Weighted Anderson clusters for the spin-(3/2, ½) Heisenberg dimerized J₁–J₂ chain

Each cell n ∈ ℤ has spins aₙ and bₙ of lengths 3/2 and ½ (ħ = 1), and

H = Σₙ [aₙ·bₙ − bₙ·aₙ₊₁ + 2 (aₙ·aₙ₊₁ + bₙ·bₙ₊₁)].

Bound the ground-state energy per cell, e, by sharing each coupling among its copies in a finite cluster, equally and then optimally.

Gaps and percentage ranges come from the printed, rounded bounds, and the ranges are rounded outwards (lower ends down, upper ends up).

If the translates of K add up to H, then e is at least K's lowest level. All bounds are verified and rounded outwards. On the consecutive sites a₁, b₁, a₂, b₂ (written a₁…b₂), equal shares give

K = (1/2) (a₁·b₁ + a₂·b₂) − b₁·a₂ + 2 (a₁·a₂ + b₁·b₂).

For total spin 0, with a₁ + b₁ of length 1 or 2, the matrix is [[−67/8, −5√15/8], [−5√15/8, −45/8]]. The sectors of K begin at −(14 + √31)/2 ≈ −9.784 for total spin 0 (2 multiplets), −8.276 for 1 (4), −5.527 for 2 (4), −1.196 for 3 (3) and 5 for 4 (1). So e ≥ −9.784.

On b₁…a₄, equal shares give

K = (1/2) (a₂·b₂ + a₃·b₃) − (1/3) (b₁·a₂ + b₂·a₃ + b₃·a₄) + a₂·a₃ + a₃·a₄ + b₁·b₂ + b₂·b₃.

The lowest sectors of K begin at −5.723 for total spin 0 (8 multiplets), −7.224 for 1 (21), −8.193 for 2 (25) and −6.194 for 3 (20). So e ≥ −8.193.

The lowest multiplet has ⟨a₂·b₂⟩ = −0.87 and ⟨a₃·b₃⟩ = −0.81; ⟨b₁·a₂⟩ = 0.69, ⟨b₂·a₃⟩ = 0.66 and ⟨b₃·a₄⟩ = 0.71; ⟨a₂·a₃⟩ = −2.912 and ⟨a₃·a₄⟩ = −2.962; ⟨b₁·b₂⟩ = −0.411 and ⟨b₂·b₃⟩ = −0.381. To first order, moving part of a positive coupling to a copy with a higher mean, or of a negative coupling to a copy with a lower mean, raises the level, though the joint optimum need not follow this for every copy. Optimizing and rounding gives

K = 0.25 a₂·b₂ + 0.75 a₃·b₃ + 0.1 b₁·a₂ − 1.85 b₂·a₃ + 0.75 b₃·a₄ + a₂·a₃ + a₃·a₄ + 1.15 b₁·b₂ + 0.85 b₂·b₃.

The lowest sectors of K begin at −7.658 for total spin 0, −8.117 for 1, −8.13705 for 2 and −6.101 for 3. So e ≥ −8.138. This cluster's −8.137 in the table below uses the shares before rounding.

Matrix-product states of bond dimension χ give e ≤ −7.373 (χ = 2), −7.618 (χ = 4), −7.731 (χ = 8), −7.763 (χ = 16), −7.772 (χ = 32) and −7.774 (χ = 48). For 7 of the 12 clusters tried, picked by their results, the table has the lower bound with equal shares, that level's total spin, and the bound with optimized shares. A gap is the distance to −7.774 as a fraction of |e| ≈ 7.774.

cluster | spins | states | equal shares | total spin | gap | optimized | gap | time
a₁…b₂ | 4 | 64 | −9.784 | 0 | 26% | −9.784 | 26% | 0.02 s
a₁…a₃ | 5 | 256 | −8.399 | 3/2 | 8.0% | −8.38601 | 7.9% | 0.04 s
b₁…a₄ | 6 | 512 | −8.193 | 2 | 5.4% | −8.137 | 4.7% | 0.1 s
a₁…a₄ | 7 | 2048 | −8.286 | ½ | 6.6% | −8.113 | 4.4% | 0.2 s
a₁…b₄ | 8 | 4096 | −8.324 | 0 | 7.1% | −8.111 | 4.3% | 0.9 s
b₁…b₅ | 9 | 8192 | −8.213 | ½ | 5.6% | −8.063 | 3.7% | 1 s
a₁…a₅ | 9 | 16384 | −8.071 | 3/2 | 3.8% | −7.951 | 2.3% | 2 s

So −7.951 ≤ e ≤ −7.774. The lower bound comes from the row a₁…a₅, whose shares are listed below. The cluster b₁…b₅, which cuts a₁·b₁, a₁·a₂, b₀·b₁ on the left and b₅·a₆, a₅·a₆, b₅·b₆ on the right, leaves an optimized gap of 0.289, which is 1.6 times the 0.177 of a₁…a₅, which cuts b₀·a₁, a₀·a₁, b₀·b₁ on the left and a₅·b₅, a₅·a₆, b₄·b₅ on the right. On a₁…a₄ optimizing gains 0.173. With the rest kept equal, reweighting aₙ·bₙ alone recovers 30% of the unrounded gain; bₙ·aₙ₊₁ alone, 28%; aₙ·aₙ₊₁ and bₙ·bₙ₊₁ alone, 48% (separate gains need not add up).

On a₁…a₅, the rounded shares below, listed from left to right, prove e ≥ −7.951. At the optimum, some state of the lowest level gives all copies of a term one mean. The means are uncertified.

term | copies' means at equal shares | new shares | common mean at the optimum | trial state
aₙ·bₙ | −0.97, −0.79, −0.82, −0.83 | 0.03, 0.36, 0.37, 0.24 | −0.862 | −0.859
bₙ·aₙ₊₁ | 0.71, 0.68, 0.67, 0.71 | 0.14, −0.91, −0.5, 0.27 | 0.703 | 0.698
aₙ·aₙ₊₁ | −3.05, −2.69, −2.68, −3.04 | 0.29, 0.63, 0.71, 0.37 | −2.816 | −2.747
bₙ·bₙ₊₁ | −0.42, −0.35, −0.42 | 0.62, 0.96, 0.42 | −0.377 | −0.362

The classical energy is −6.5, so fluctuations deepen it by 19.6 to 22.4%. Linear spin-wave theory gives −7.6998, above [−7.951, −7.774].

With coupling J on aₙ·aₙ₊₁ and bₙ·bₙ₊₁, the cluster b₁…a₄ has these rounded best shares. The upper bounds use χ ≤ 16.

J | equal-share bound | shares of aₙ·bₙ | bₙ·aₙ₊₁ | aₙ·aₙ₊₁ | bₙ·bₙ₊₁ | e ≥ | e ≤
0.5 | −3.342 | 0.633, 0.367 | −0.205, −1.093, 0.298 | 0.209, 0.291 | 0.387, 0.113 | −3.337 | −3.226
1 | −4.915 | 0.5, 0.5 | −0.35, −1.1, 0.45 | 0.5, 0.5 | 0.6, 0.4 | −4.900 | −4.703
3 | −11.560 | 0.1, 0.9 | 0.3, −2.2, 0.9 | 1.5, 1.5 | 1.7, 1.3 | −11.451 | −10.892
4 | −14.972 | 0, 1 | 0.25, −2.25, 1 | 2, 2 | 2.25, 1.75 | −14.821 | −14.058